Counting the levels of the isochrone potential

In the continuum in three dimensions, H = −½∇² + V(r) (ħ = 1, unit mass), with V(r) = −20/(1 + √(1 + r²)). For E = −2, −3 and −4, limit the number N(ℓ) of levels below E with angular momentum ℓ, and the total Σ(2ℓ + 1)N(ℓ).

Limits and their constants are rounded outwards to the digits shown (lower ones down, upper ones up), before being turned into whole counts; bounds on q may have an extra margin. The tables' limits and the percentages come from the printed numbers.

In t = ln r, N(ℓ) counts the levels of −d²/dt² − q below −λ², where λ = ℓ + ½ and q = r²(E − V)/0.5. At E = −2, q = 40r²/(1 + √(1 + r²)) − 4r², which peaks at r ≈ 4.9 and vanishes at 8.94. As q ≤ 64.01 ≤ 8.5², only ℓ ≤ 7 can count (Hardy). Each nodal interval needs its own share of ∫q₊^p dt, where q₊ = max(q, 0) (Bargmann for p = 1, otherwise Glaser–Martin–Grosse–Thirring):
∫q₊ dt ≈ 95.622, times 1/2, gives N ≤ 47.82/λ
∫q₊² dt ≈ 4296.9, times 3/16, gives N ≤ 805.7/λ³
∫q₊⁴ dt ≈ 1.2420×10⁷, times 945/8192, gives N ≤ 1433000/λ⁷
∫√q₊ dt ≈ 17.366, times 2/π, gives N ≤ 11.06, as V is monotonic (Calogero–Cohn)
Solvable wells in t, with y ∝ r^b, give both limits. Morse's c + A(2y − y²) has ⌈(√A − √(λ² − c))/|b| − ½⌉ levels. Pöschl and Teller's c + Ay/(1 + y)² has ⌈(√(A + b²/4) − 2√(λ² − c))/b − ½⌉ levels. A negative count means none. Interval arithmetic proves:
(a) Aimed at ℓ = 5, y = r/4.9 allows q ≥ −33.01 + 97(2y − y²), so N ≥ ⌈9.348 − √(λ² + 33.01)⌉.
(b) Aimed at ℓ = 0, y = (r/4.9)^(5/4) allows q ≥ −4.81 + 68(2y − y²), so N ≥ ⌈6.096 − 4√(λ² + 4.81)/5⌉.
(c) Aimed at ℓ = 5, y = (r/4.4)³ allows q ≤ 17.15 + 208y/(1 + y)², so N ≤ ⌈13/3 − 2√(λ² − 17.15)/3⌉ for λ² > 17.15.
(d) Aimed at ℓ = 0, y = r/4.9 allows q ≤ 0.01 + 64(2y − y²), so N ≤ ⌈7.500 − √(λ² − 0.01)⌉.
The table has the three integral limits that depend on λ, which are to be rounded down, and the lettered ones, which are to be rounded up. Then come the range that all the limits prove, Calogero and Cohn's included, and the true N from a validated node count.
ℓ | p=1 | p=2 | p=4 | (a) | (b) | (c) | (d) | proved | N
0 | 95.7 | 6450 | 184000000 | 3.58 | 4.29 | none | 7.02 | 5–8 | 5
1 | 31.9 | 239 | 83900 | 3.40 | 3.97 | none | 6.01 | 4–7 | 5
2 | 19.2 | 51.6 | 2350 | 3.08 | 3.43 | none | 5.01 | 4–6 | 4
3 | 13.7 | 18.8 | 223 | 2.62 | 2.79 | none | 4.01 | 3–5 | 3
4 | 10.7 | 8.85 | 38.4 | 2.05 | 2.09 | 3.16 | 3.01 | 3–4 | 3
5 | 8.70 | 4.85 | 9.42 | 1.39 | 1.35 | 1.93 | 2.01 | 2 | 2
6 | 7.36 | 2.94 | 2.93 | 0.67 | 0.60 | 0.994 | 1.01 | 1 | 1
7 | 6.38 | 1.91 | 1.08 | −0.10 | −0.16 | 0.17 | 0.01 | 0–1 | 0
The total, 123, is bracketed by 5 + 12 + 20 + 21 + 27 + 22 + 13 = 120 and 8 + 21 + 30 + 35 + 36 + 22 + 13 + 15 = 180. For ℓ ≤ 7, Bargmann alone allows 733, and all the integrals 333. Numerically, as λ rises from ½, N drops at λ ≈ 1.87, 3.43, 4.84, 6.15 and 7.40. These have Σλ ≈ 23.69 and Σλ³ ≈ 798.1, which are 50% and 99% of their Lieb–Thirring limits, 47.82 and 805.7.

At E = −3, q = 40r²/(1 + √(1 + r²)) − 6r², which peaks at r ≈ 3.2 and vanishes at 5.58. As q ≤ 32.67 ≤ 6.5², only ℓ ≤ 5 can count. The integrals are about 45.174, 1032.0, 776770 and 11.601, so N ≤ 22.59/λ, 193.5/λ³, 89610/λ⁷ and 7.39.
(a) Aimed at ℓ = 4, y = (r/3.2)^(5/4) allows q ≥ −5.37 + 38(2y − y²), so N ≥ ⌈4.431 − 4√(λ² + 5.37)/5⌉.
(b) Aimed at ℓ = 0, y = (r/3.4)^(3/2) allows q ≥ −0.39 + 31(2y − y²), so N ≥ ⌈3.211 − 2√(λ² + 0.39)/3⌉.
(c) Aimed at ℓ = 4, y = (r/3)³ allows q ≤ 8.74 + 100y/(1 + y)², so N ≤ ⌈2.871 − 2√(λ² − 8.74)/3⌉ for λ² > 8.74.
(d) Aimed at ℓ = 0, y = (r/2.3)^(5/2) allows q ≤ 0.17 + 180y/(1 + y)², so N ≤ ⌈4.890 − 4√(λ² − 0.17)/5⌉.
ℓ | p=1 | p=2 | p=4 | (a) | (b) | (c) | (d) | proved | N
0 | 45.2 | 1550 | 11500000 | 2.53 | 2.67 | none | 4.67 | 3–5 | 3
1 | 15.1 | 57.4 | 5250 | 2.22 | 2.12 | none | 3.74 | 3–4 | 3
2 | 9.04 | 12.4 | 147 | 1.70 | 1.49 | none | 2.92 | 2–3 | 2
3 | 6.46 | 4.52 | 13.93 | 1.07 | 0.84 | 1.63 | 2.11 | 2 | 2
4 | 5.02 | 2.13 | 2.40 | 0.38 | 0.18 | 0.61 | 1.31 | 1 | 1
5 | 4.11 | 1.17 | 0.59 | −0.35 | −0.48 | −0.22 | 0.51 | 0 | 0
The total, 45, is bracketed by 3 + 9 + 10 + 14 + 9 = 45 and 5 + 12 + 15 + 14 + 9 = 55.

At E = −4, q = 40r²/(1 + √(1 + r²)) − 8r², which peaks at r ≈ 2.3 and vanishes at 3.87. As q ≤ 18.01 ≤ 4.5², only ℓ ≤ 3 can count. The integrals are about 23.348, 292.13, 66590 and 8.1648, so N ≤ 11.68/λ, 54.78/λ³, 7682/λ⁷ and 5.20.
(a) Aimed at ℓ = 2, y = (r/2.3)^(5/4) allows q ≥ −4.24 + 22(2y − y²), so N ≥ ⌈3.252 − 4√(λ² + 4.24)/5⌉.
(b) Aimed at ℓ = 0, y = (r/2.4)^(3/2) allows q ≥ −0.45 + 17(2y − y²), so N ≥ ⌈2.248 − 2√(λ² + 0.45)/3⌉.
(c) Aimed at ℓ = 2, y = (r/2.1)³ allows q ≤ 3.01 + 64y/(1 + y)², so N ≤ ⌈2.214 − 2√(λ² − 3.01)/3⌉ for λ² > 3.01.
(d) Aimed at ℓ = 0, y = (r/1.8)^(5/2) allows q ≤ 0.12 + 88y/(1 + y)², so N ≤ ⌈3.286 − 4√(λ² − 0.12)/5⌉.
ℓ | p=1 | p=2 | p=4 | (a) | (b) | (c) | (d) | proved | N
0 | 23.4 | 439 | 984000 | 1.55 | 1.69 | none | 2.998 | 2–3 | 2
1 | 7.79 | 16.3 | 450 | 1.21 | 1.15 | none | 2.12 | 2–3 | 2
2 | 4.68 | 3.51 | 12.6 | 0.66 | 0.52 | 1.02 | 1.31 | 1–2 | 1
3 | 3.34 | 1.28 | 1.20 | 0.003 | −0.13 | 0.19 | 0.50 | 1 | 1
The total, 20, is bracketed by 2 + 6 + 5 + 7 = 20 and 3 + 9 + 10 + 7 = 29.